A one-dimensional cluster A₄B with contact forces

The real line holds four bosons A of mass 9 and one particle B of mass 2. H = Σpᵢ²/2mᵢ + Σgᵢⱼδ(xᵢ − xⱼ) over ten pairs (ħ = 1), where g(AA) = −3 and g(AB) = −1. Is A₄B stable, and where is the bottom E of its spectrum?

Decimal bounds, including those on the margin of stability, are rounded outwards (lower ones down, upper ones up). Percentages come from the printed bounds.

A pair of reduced mass μ has the cusp exp(−κ|x|), with κ = −μg: κ(AA) = 3 × 9/2 = 27/2 and κ(AB) = 1 × 18/11 = 18/11. So A₂ is bound at −½ × 27/2 × 3 = −81/4 and AB is bound at −½ × 18/11 × 1 = −9/11.

Hall–Post: the internal kinetic energy is the sum of the pairs' relative ones with weights (mᵢ + mⱼ)/38, and each weight divides that pair's energy. That gives E ≥ −6 × (81/4)/(9/19) − 4 × (9/11)/(11/38) = −64809/242 ≥ −267.8058.

Barta: E is at least the least Hψ/ψ of any positive ψ. The product ψ of the ten cusps cancels every δ, and decays in each gap at the rate a = Σκ of the pairs spanning it. With vᵢ = −∂ᵢ ln ψ/mᵢ, the three orderings up to reflection have
ordering | a | v | Hψ/ψ = −Σ½mv² | probability, rounded to sum to 1
AAAAB | 927/22, 630/11, 999/22, 72/11 | −103/22, −37/22, 29/22, 95/22, 36/11 | −95481/968 − 12321/968 − 7569/968 − 81225/968 − 1296/121 = −51741/242 | 0.8217
AAABA | 927/22, 630/11, 999/22, 927/22 | −103/22, −37/22, 29/22, 18/11, 103/22 | −95481/968 − 12321/968 − 7569/968 − 324/121 − 95481/968 = −441/2 | 0.1277
AABAA | 927/22, 630/11, 630/11, 927/22 | −103/22, −37/22, 0, 37/22, 103/22 | −95481/968 − 12321/968 − 12321/968 − 95481/968 = −53901/242 | 0.0506
The least value, in AABAA, proves E ≥ −53901/242 ≥ −222.7315. The probabilities go as 1/Πa, halved for AABAA with no separate mirror image, and averaging with their unrounded values gives E ≤ −194031/902 ≤ −215.1119.

The v need not be a gradient. Squaring ∂ᵢ + mᵢvᵢ proves E ≥ −max Σ½mv² whenever the separation speeds of two neighbours, before and after their exchange, add up to at least −2g: 6 for AA and 2 for AB. The optimum rounds to this, with v reversed and negated in mirror images.
ordering | v | Σ½mv²
AAAAB | −4.69, −1.69, 1.31, 4.31, 3.47 | 215.1907
AAABA | −4.65, −1.65, 1.35, 1.74, 4.58 | 215.17515
AABAA | −4.61, −1.61, 0, 1.61, 4.61 | 214.5978
In AAAAB, for instance, AA has 2 × 3 = 6 and AB has −0.84 + 2.84 = 2 with AAABA. Hence E ≥ −215.1907.

For an upper bound, let the rate in a gap depend freely on the two groups that it separates: a = 42.1 for A–A₃B, 6.9 for B–A₄, 57.3 for A₂–A₂B and 45.6 for AB–A₃.
ordering | probability | v | Σ½mv² | contacts Σga
AAAAB | 0.8136 | −421/90, −76/45, 1.3, 4.3, 3.45 | 214.0 | −126.3 − 171.9 − 136.8 − 6.9 = −441.9
AAABA | 0.1333 | −421/90, −76/45, 1.3, 1.75, 421/90 | 220.4 | −126.3 − 171.9 − 45.6 − 42.1 = −385.9
AABAA | 0.0531 | −421/90, −76/45, 0, 76/45, 421/90 | 222.6 | −126.3 − 57.3 − 57.3 − 126.3 = −367.2
The unrounded entries give E ≤ −215.1417, and sums of 3, 8 and 24 such functions, with identical particles told apart and then symmetrized, give −215.1431, −215.1441 and −215.1458 (4.2 s).

Against E ≤ −215.1458, relative gaps are 24% for Hall–Post, 3.5% for Barta and 0.0049% for the unrounded v, whose bound is −215.1563 (8 ms). Uncertified, the optimum's multipliers (and the trial state) give probability 0.810 (0.813) to AAAAB, 0.136 (0.134) to AAABA and 0.054 (0.053) to AABAA, while ⟨δ⟩ is 22.61 (22.61) for AA and 5.84 (5.84) for AB.

The same bound on the fragments gives thresholds of −405/2 for B + A₄, at least −88.1467 for A + A₃B, −900/11 for AB + A₃ and at least −43.7007 for A₂ + A₂B. So A₄B is stable, by at least 12.6458 and at most 12.6563, against B + A₄.